TM gap above band 3 of a hexagonal photonic crystal of round rods, with plane group p3

Light in the plane of an infinite crystal obeys −∇²E = (2πν)² εE, for the field perpendicular to the plane, where ν is 1 over the vacuum wavelength. The cell is spanned by two unit vectors 120° apart. With centres in fractional coordinates, ε = 12 in discs of radius 0.14 centred at (0.15, 0.35), (0.2, 0.85) and (0.65, 0.8); and ε = 1 elsewhere. Bound max ν₃(k) and min ν₄(k) over the Brillouin zone.

Bounds, including that on |k|, are rounded outwards (lower ones down, upper ones up). So are the percentages that bound gap/midgap, which come from the printed bounds on ν.

Wave vectors are listed in the reciprocal basis, so exp(2πi G·r) is periodic for integers G = (h, j), and |G|² = (4/3)[h² + hj + j²]. The discs fill f = 3×π×0.14²/(√3/2) ≈ 0.2133 of the cell. So ε has mean 3.346 and Fourier coefficients 11 × f F S, where F = 2J₁(x)/x at x = 2π|G| × radius, and S is the mean of exp(−2πi G·r) over the centres. These are the first few, with each entry calculated from unrounded values:

G | G² | x | F | S | coefficient
(1, 0) | 4/3 | 1.02 | 0.876 | 0.103 − 0.317i | 0.212 − 0.652i
(1, 1) | 4 | 1.76 | 0.660 | −0.333 − 0.206i | −0.516 − 0.319i
(2, 0) | 16/3 | 2.03 | 0.566 | −0.476 − 0.830i | −0.631 − 1.101i
(1, 2) | 28/3 | 2.69 | 0.332 | 0.466 + 0.132i | 0.362 + 0.103i
(2, 1) | 28/3 | 2.69 | 0.332 | 0.074 − 0.260i | 0.057 − 0.202i
(3, 0) | 12 | 3.05 | 0.211 | −0.270 + 0.196i | −0.133 + 0.097i
(2, 2) | 16 | 3.52 | 0.074 | 0.873 | 0.151

Write [g] for a function's matrix in the kept plane waves. Ritz's method, with [ε], gives upper bounds. By Cauchy–Schwarz, multiplication by a positive g is at least the operator that is [1/g]⁻¹ on those waves and 0 on the rest. Apply that to g = c − ε, with a constant c > 12. The omitted waves then decouple and see ε = c. So replacing [ε] by c − [1/g]⁻¹ gives lower bounds, so long as each omitted wave has |k + G|² ≥ cν².

Symmetry and time reversal leave 1/6 of the zone, a triangle with corners Γ = (0, 0), K′ = (2/3, −1/3) and K = (1/3, 1/3). There |k| ≤ 0.667, so c = (least omitted |G| − 0.667)²/0.72², rounded down, serves up to ν = 0.72. Where a coarse search puts the edges:

waves | next G² | c | ν₃ at Γ | ν₄ at M = (1/2, 0) | time
13 | 16/3 | 5.2 | ≤ 0.448, no lower bound | ≤ 0.704, no lower bound | 3 ms
43 | 52/3 | 23.5 | [0.425, 0.438] | [0.620, 0.656] | 11 ms
121 | 48 | 75.6 | [0.4354, 0.4374] | [0.6436, 0.6483] | 53 ms
349 | 388/3 | 221 | [0.43685, 0.43721] | [0.64647, 0.64730] | 0.8 s

With 349 waves, the symmetry points and corners have:

k | vacuum ν² | ν₃ | ν₄
Γ | 0, 4/3 (×6) | [0.436, 0.438] | [0.667, 0.669]
M = (1/2, 0) | 1/3 (×2), 1 (×2) | [0.425, 0.426] | [0.646, 0.648]
K′ | 4/9 (×3), 16/9 (×3) | [0.388, 0.389] | [0.656, 0.658]

The quadratic form is convex in k. So on a triangle, the top Ritz value in the centre's three lowest states is greatest at a corner, and bounds ν₃ from above. Five triangles give ν₃ ≤ 0.4595:

corners | its ν there
Γ, (1/3, −1/6), (1/6, 1/6) | 0.4585, 0.4406, 0.4406
(1/6, 1/6), (1/3, −1/6), (1/3, 1/12) | 0.4352, 0.4475, 0.4270
(1/6, 1/6), (1/3, 1/12), K | 0.4311, 0.4305, 0.3972
(1/3, −1/6), (1/2, 0), K | 0.4595, 0.4288, 0.4251
(1/3, −1/6), K′, (1/2, 0) | 0.4347, 0.3982, 0.4457

For ν₄, take the lower-bound form, replace it by its tangent in k at the centre, and add a large penalty, of rank three, on its own three lowest states there. The least eigenvalue is then at most ν₄², and concave in k, so it's least at a corner. Five triangles give ν₄ ≥ 0.6127:

corners | its ν there
Γ, (1/3, −1/6), (1/6, 1/6) | 0.6517, 0.6539, 0.6538
(1/6, 1/6), (1/3, −1/6), K | 0.6666, 0.6244, 0.6127
(1/3, −1/6), (1/2, 0), (1/3, 1/12) | 0.6543, 0.6372, 0.6466
(1/3, −1/6), K′, (1/2, 0) | 0.6559, 0.6390, 0.6242
(1/3, 1/12), (1/2, 0), K | 0.6494, 0.6322, 0.6367

Now bisect the worst cell repeatedly, each half keeping its parent's bound if that is better.

triangles | max ν₃ ≤ | min ν₄ ≥ | gap/midgap ≥ | time
1 + 1 | 0.5048 | 0.5692 | 11.9% | 0.3 s
5 + 5 | 0.4595 | 0.6127 | 28.5% | 1.8 s
20 + 20 | 0.4400 | 0.6426 | 37.4% | 6.8 s
80 + 80 | 0.4373 | 0.6464 | 38.5% | 30 s

So 0.4373 < ν < 0.6464 has no TM mode. Conversely ν₃ ≥ 0.43685 at Γ and ν₄ ≤ 0.6473 at M = (1/2, 0), which encloses both edges and limits the ratio to 38.9%. Before rounding, the cutoff's uncertainty in those two levels makes up nearly all of the enclosures' combined width. Those two Ritz states hold 95% and 65% of their electric energy where ε = 12.

TE modes fill this gap: band 1 runs from 0 at Γ to above 0.498 at K′ and band 2 runs from below 0.496 at M = (1/2, 0) to above 0.719 at Γ.

With 151 waves and other sizes:

radius | max ν₃ | min ν₄
0.125 | [0.460, 0.465] | [0.693, 0.699]
0.135 | [0.443, 0.447] | [0.659, 0.666]
0.145 | [0.427, 0.431] | [0.625, 0.631]
0.155 | [0.414, 0.417] | [0.592, 0.598]

Raising ε anywhere lowers every frequency, so 0.465 < ν < 0.592 stays free of TM modes even if each radius errs independently by up to 0.015.